Interstitial ordering on the fcc lattice, with a hard core, V₅, V₆, V₇ and V₈

The infinite fcc lattice consists of the integer points (x, y, z) with x + y + z even, with metric R² = x² + y² + z². Each site has an occupation n = 0 or 1, and H = Σ V nᵢnⱼ, counting each pair once, with couplings labelled by symmetry class. No two particles may form a pair of class 1, 2, 3 or 4. The particles model guest atoms in the octahedral holes of an fcc host, ignoring any lower symmetry of the host.

class | R² | example | pairs per site
1 | 2 | (0,0,0) to (1,1,0) | 6
2 | 4 | (0,0,0) to (2,0,0) | 3
3 | 6 | (0,0,0) to (2,1,1) | 12
4 | 8 | (0,0,0) to (2,2,0) | 6
5 | 10 | (0,0,0) to (3,1,0) | 12
6 | 12 | (0,0,0) to (2,2,2) | 4
7 | 14 | (0,0,0) to (3,2,1) | 24
8 | 16 | (0,0,0) to (4,0,0) | 3

Bound the least energy per site E₀ at each filling θ from 0 to close packing, for (V₅, V₆, V₇, V₈) = (−6, 2, −1, −3), (10, −7, 10, 3), (−5, 3, 1, 3), (4, 1, 3, −2) and (2, 2, 1, 2).

With spatial averages θ = ⟨n⟩ and P = ⟨nᵢnⱼ⟩, the energy per site is E = 12V₅P₅ + 4V₆P₆ + 24V₇P₇ + 3V₈P₈. An inequality that holds in every state of a small cluster can be averaged over all the cluster's symmetry images. That makes it a linear constraint on these moments in any configuration, periodic or not. Below, a, b, c, … are the values on a cluster's sites, in order, and brackets give the classes of their pairs. Coexisting domains of two structures attain the chord between their points (θ, E). Kanamori's method proves a chord to be E₀ by writing E minus the chord as a sum of nonnegative terms.

For (−6, 2, −1, −3), E = −72P₅ + 8P₆ − 24P₇ − 9P₈. A search of periodic cells suggests these structures, with moments (θ, P₅, P₆, P₇, P₈):
I: the empty lattice; (0, 0, 0, 0, 0); E = 0
II: particles only at (0,0,0), with periods (3,−1,0), (1,0,3), (0,3,−1) (14-site cell); (1/14, 1/56, 0, 1/112, 0); E = −3/2
III: particles only where 4x − y + 3z ≡ 0 mod 13 (13-site cell); (1/13, 1/52, 1/52, 1/104, 0); E = −19/13

On the 9-site cluster a (0,0,0), b (3,1,0), c (0,2,0), d (3,0,1), e (0,1,1), f (3,2,1), g (0,0,2), k (3,1,2), l (0,2,2) [ac, ae, ag, al, bd, bf, bk, ce, cg, cl, df, dk, eg, el, fk, gl excluded; ab, ad, bc, be, cf, de, dg, ef, ek, fl, gk, kl in class 5; af, ak, bg, bl, cd, ck, dl, fg in 7], the integer N = a−b+c−d+e−f+g−k+l has ⟨N⟩ = θ and ⟨N²⟩ = 9θ − 24P₅ − 16P₇, so N(N−1) ≥ 0 gives L₁ = θ − 3P₅ − 2P₇ ≥ 0.
On the 10-site cluster a (0,1,−1), b (2,1,−1), c (0,0,0), d (2,0,0), e (−1,1,0), f (3,1,0), g (0,2,0), k (2,2,0), l (0,1,1), m (2,1,1), add these lines, whose means follow the arrows:
  e + f → 2θ
  −(af + be + cf + de + ek + em + fg + fl) → −8P₅
  −2ef → −2P₈
Over 20 allowed states the least sum is 0, so L₂ = θ − 4P₅ − P₈ ≥ 0.
Chord I–II is exact, as E + 21θ = 12L₁ + 9L₂ + 8P₆ ≥ 0.
On a (0,0,0), b (2,0,0), c (1,1,0), d (0,2,0), e (2,2,0), f (1,0,1), g (0,1,1), k (2,1,1), l (1,2,1), m (0,0,2), o (2,0,2), p (1,1,2), r (0,2,2), s (2,2,2) [87 pairs excluded; as, br, do, em in 6], N = a+b+c+d+e+f+g+k+l+m+o+p+r+s has ⟨N⟩ = 14θ and ⟨N²⟩ = 14θ + 8P₆, so (N−1)(N−2) ≥ 0 gives L₃ = 1 − 14θ + 4P₆ ≥ 0.
Chord II–III is exact, as E − (7θ − 2) = 12L₁ + 9L₂ + 2L₃ ≥ 0.
On a (1,0,−1), b (0,1,−1), c (2,1,−1), d (1,2,−1), e (0,0,0), f (2,0,0), g (1,1,0), k (0,2,0), l (2,2,0), m (1,0,1), o (0,1,1), p (2,1,1), r (1,2,1) [all pairs excluded], only one particle fits, so L₄ = 1 − 13θ ≥ 0.
Also 1/13 − θ = (1/13)L₄, so III is close-packed.

So at chemical potential μ the ground state has θ = 1/14 for −21 < μ < 7. A linear program at fixed θ also bounds E₀, starting from the range that the one-site moment leaves each term alone (Fréchet's inequalities). The table gives its bound at the θ of II and III as larger clusters are admitted, and the worst gap there, relative to |E| = 3/2 of II.

θ | 1/14 | 1/13 | gap
each term alone (Fréchet) | −15/2 | −105/13 | 441%
plus L on ≤ 9 sites | −33/14 | −33/13 | 72%
plus L on ≤ 10 sites | −3/2 | −21/13 | 10%
plus L on ≤ 13 sites | −3/2 | −21/13 | 10%
plus L on ≤ 14 sites | −3/2 | −19/13 | 0

For (10, −7, 10, 3), E = 120P₅ − 28P₆ + 240P₇ + 9P₈. The candidates are:
I: θ = 0, E = 0
IV: particles only at (0,0,0), with periods (2,2,2), (2,−2,2), (−2,2,2) (16-site cell); (1/16, 0, 1/16, 0, 1/16); E = −19/16
III: θ = 1/13, E = 53/13

On (−2,0,0), (2,0,0), (0,2,2) [ac, bc in 6; ab in 8], (a+b−c)(a+b−c−1) ≥ 0 gives L₅ = θ − 2P₆ + P₈ ≥ 0.
Chord I–IV is exact, as E + 19θ = 5L₂ + 14L₅ + 140P₅ + 240P₇ ≥ 0.
On a (1,0,−1), b (0,0,0), c (2,0,0), d (1,3,0), e (1,0,1), f (−1,1,2) [ab, ac, ae, bc, be, bf, ce, ef excluded; ad, bd, cd, de in 5; df in 6; af, cf in 7], L₆ = ⟨cf(1−d) + af(1−d) + d(1−a)(1−b)(1−c)(1−e)(1−f)⟩ = θ − 4P₅ − P₆ + 2P₇ ≥ 0.
On a (0,−1,−1), b (−1,0,−1), c (1,0,−1), d (0,1,−1), e (0,−2,0), f (−1,−1,0), g (1,−1,0), k (−2,0,0), l (0,0,0), m (2,0,0), o (−1,1,0), p (1,1,0), r (0,2,0), s (0,−1,1), t (−1,0,1), u (1,0,1), v (0,1,1), w (0,0,2) [131 pairs excluded; ar, aw, bm, bw, ck, cw, de, dw, eo, ep, ev, fm, fr, gk, gr, kp, ku, mo, mt, rs in 5; er, km in 8], N = a+b+c+d+e+f+g+k+l+m+o+p+r+s+t+u+v+w has ⟨N⟩ = 18θ and ⟨N²⟩ = 18θ + 40P₅ + 4P₈, so (N−1)(N−2) ≥ 0 gives L₇ = 1 − 18θ + 20P₅ + 2P₈ ≥ 0.
On a (1,0,−1), b (0,1,−1), c (1,−1,0), d (0,0,0), e (2,0,0), f (−1,1,0), g (1,1,0), k (0,2,0), l (2,2,0), m (0,−1,1), o (−1,0,1), p (1,0,1), r (0,1,1), s (2,1,1), t (1,2,1), u (0,0,2), v (2,0,2), w (1,1,2), β (0,2,2) [144 pairs excluded; au, av, aw, bu, bw, bβ, ck, cl, ct, ef, eo, fl, fs, km, mt, mβ, os, ov in 5; eβ, kv, lu in 6; aβ, bv, cβ, fv, lm, lo in 7], N = a+b+c+d+e+f+g+k+l+m+o+p+r+s+t+u+v+w+β has ⟨N⟩ = 19θ and ⟨N²⟩ = 19θ + 36P₅ + 6P₆ + 12P₇, so (N−1)(N−2) ≥ 0 gives L₈ = 1 − 19θ + 18P₅ + 3P₆ + 6P₇ ≥ 0.
Chord IV–III is exact, as E − (365θ − 24) = (25/3)L₂ + 74L₆ + (26/3)L₇ + (46/3)L₈ ≥ 0.
So θ = 1/16 for −19 < μ < 365. At θ = 1/13 the linear program's bound, with Fréchet's inequalities always kept, drops from 53/13 to 48/13 without L₂, 16/13 without L₆ and 133/39 without L₇. No other single L matters there.

For (−5, 3, 1, 3), E = −60P₅ + 12P₆ + 24P₇ + 9P₈. The candidates are:
I: θ = 0, E = 0
V: particles only where 3x − 6y − z ≡ 0 mod 15 (15-site cell); (1/15, 1/60, 0, 1/360, 0); E = −14/15
II: θ = 1/14, E = −6/7
III: θ = 1/13, E = −9/13

On a (1,0,−1), b (0,1,−1), c (1,−1,0), d (0,0,0), e (2,0,0), f (−1,1,0), g (1,1,0), k (0,2,0), l (2,2,0), m (0,−1,1), o (−1,0,1), p (1,0,1), r (0,1,1), s (2,1,1), t (1,2,1), u (0,0,2), v (2,0,2), w (1,1,2), β (0,2,2), γ (2,2,2), add:
  −(a + b + c + d + e + f + g + k + l + m + o + p + r + s + t + u + v + w + β + γ) → −20θ
  au + av + aw + bu + bw + bβ + ck + cl + ct + ef + eo + fl + fs + km + mt + mβ + os + ov → 18P₅
  dγ + eβ + kv + lu → 4P₆
  aβ + aγ + bv + bγ + cβ + cγ + fv + fγ + lm + lo + mγ + oγ → 12P₇
Over 55 allowed states the least sum is −1, so L₉ = 1 − 20θ + 18P₅ + 4P₆ + 12P₇ ≥ 0.
Chord I–V is not proved: E − (−14θ − 2/31) = (474/31)L₂ + (2/31)L₉ + (364/31)P₆ + (720/31)P₇ + (753/31)P₈ ≥ 0 falls 2/31 short, at moments (2/31, 1/62, 0, 0, 0) for which no structure was found.
Chord V–II is exact, as E − (16θ − 2) = 24L₂ + 2L₉ + 4P₆ + 33P₈ ≥ 0.
Chord II–III is exact, as E − (30θ − 3) = 24L₂ + L₃ + 2L₉ + 33P₈ ≥ 0.
So θ = 1/14 for 16 < μ < 30. This leaves out the structures next to an unproved chord. At θ = 1/15 the linear program's bound drops from −14/15 to −36/35 without L₂ and −1 without L₉. No other single L matters there.

For (4, 1, 3, −2), E = 48P₅ + 4P₆ + 72P₇ − 6P₈. The candidates are:
I: θ = 0, E = 0
VI: particles only at (0,0,0), with periods (4,0,0), (0,4,0), (0,0,4) (32-site cell); (1/32, 0, 0, 0, 1/32); E = −3/16
IV: θ = 1/16, E = −1/8
III: θ = 1/13, E = 22/13

Chord I–VI is exact, as E + 6θ = 6L₂ + 72P₅ + 4P₆ + 72P₇ ≥ 0.
On a (1,0,−1), b (0,1,−1), c (2,1,−1), d (1,2,−1), e (1,−1,0), f (0,0,0), g (2,0,0), k (−1,1,0), l (1,1,0), m (0,2,0), o (2,2,0), p (0,−1,1), r (2,−1,1), s (−1,0,1), t (1,0,1), u (0,1,1), v (2,1,1), w (1,2,1), β (1,−1,2), γ (0,0,2), ζ (2,0,2), η (1,1,2), κ (0,2,2), ξ (2,2,2), add:
  −(d + β) − 2(a + b + c + e + f + g + k + l + m + o + p + r + s + t + u + v + w + γ + ζ + η + κ + ξ) → −46θ
  2(aγ + aζ + aη + bγ + bη + bκ + ck + cζ + cη + cξ + em + eo + ew + gk + gs + ko + kv + mp + or + pw + pκ + rs + rw + rξ + sv + sζ) + aβ + de + dη + dκ + dξ + wβ + βκ + βξ → 60P₅
  2(br + cp + fξ + gκ + mζ + oγ) + ds + kβ → 14P₆
  2(aκ + aξ + bζ + bξ + cs + cγ + cκ + eκ + eξ + kr + kζ + kξ + mr + op + os + pξ + rκ + sξ) + bβ + cβ + dp + dr + dγ + dζ + mβ + oβ → 44P₇
Over 128 allowed states the least sum is −2, so L₁₀ = 1 − 23θ + 30P₅ + 7P₆ + 22P₇ ≥ 0.
Chord VI–IV is not proved: E − (2θ − 8/23) = 6L₂ + (8/23)L₁₀ + (1416/23)P₅ + (36/23)P₆ + (1480/23)P₇ ≥ 0 falls 9/92 short, at moments (1/23, 0, 0, 0, 1/23) for which no structure was found.
Chord IV–III is exact, as E − (126θ − 8) = (26/3)L₂ + 16L₆ + (4/3)L₇ + (20/3)L₈ ≥ 0.
At θ = 1/13 the linear program's bound drops from 22/13 to 16/13 without L₂, 17/13 without L₆ and 62/39 without L₇. No other single L matters there.

For (2, 2, 1, 2), E = 24P₅ + 8P₆ + 24P₇ + 6P₈. The candidates are:
I: θ = 0, E = 0
VII: particles only at (0,0,0), with periods (3,3,0), (3,0,3), (0,3,3) (27-site cell); (1/27, 0, 0, 0, 0); E = 0
VIII: particles only where 2x − 6y + z ≡ 0 mod 20 (20-site cell); (1/20, 1/120, 0, 0, 0); E = 1/5
V: θ = 1/15, E = 7/15
III: θ = 1/13, E = 11/13

Chord I–VII is exact, as E = 24P₅ + 8P₆ + 24P₇ + 6P₈ ≥ 0.
Chord VII–VIII is not proved: E − ((108/7)θ − 108/161) = (108/161)L₁₀ + (624/161)P₅ + (76/23)P₆ + (1488/161)P₇ + 6P₈ ≥ 0 falls 16/161 short, at moments (1/23, 0, 0, 0, 0) for which no structure was found.
Chord VIII–V is not proved: E − (16θ − 16/23) = (16/23)L₁₀ + (72/23)P₅ + (72/23)P₆ + (200/23)P₇ + 6P₈ ≥ 0 falls 11/115 short.
Chord V–III is exact, as E − (37θ − 2) = 3L₂ + 2L₉ + 9P₈ ≥ 0.

The searches whose results were kept took 2 s, with candidate clusters and inequalities already listed.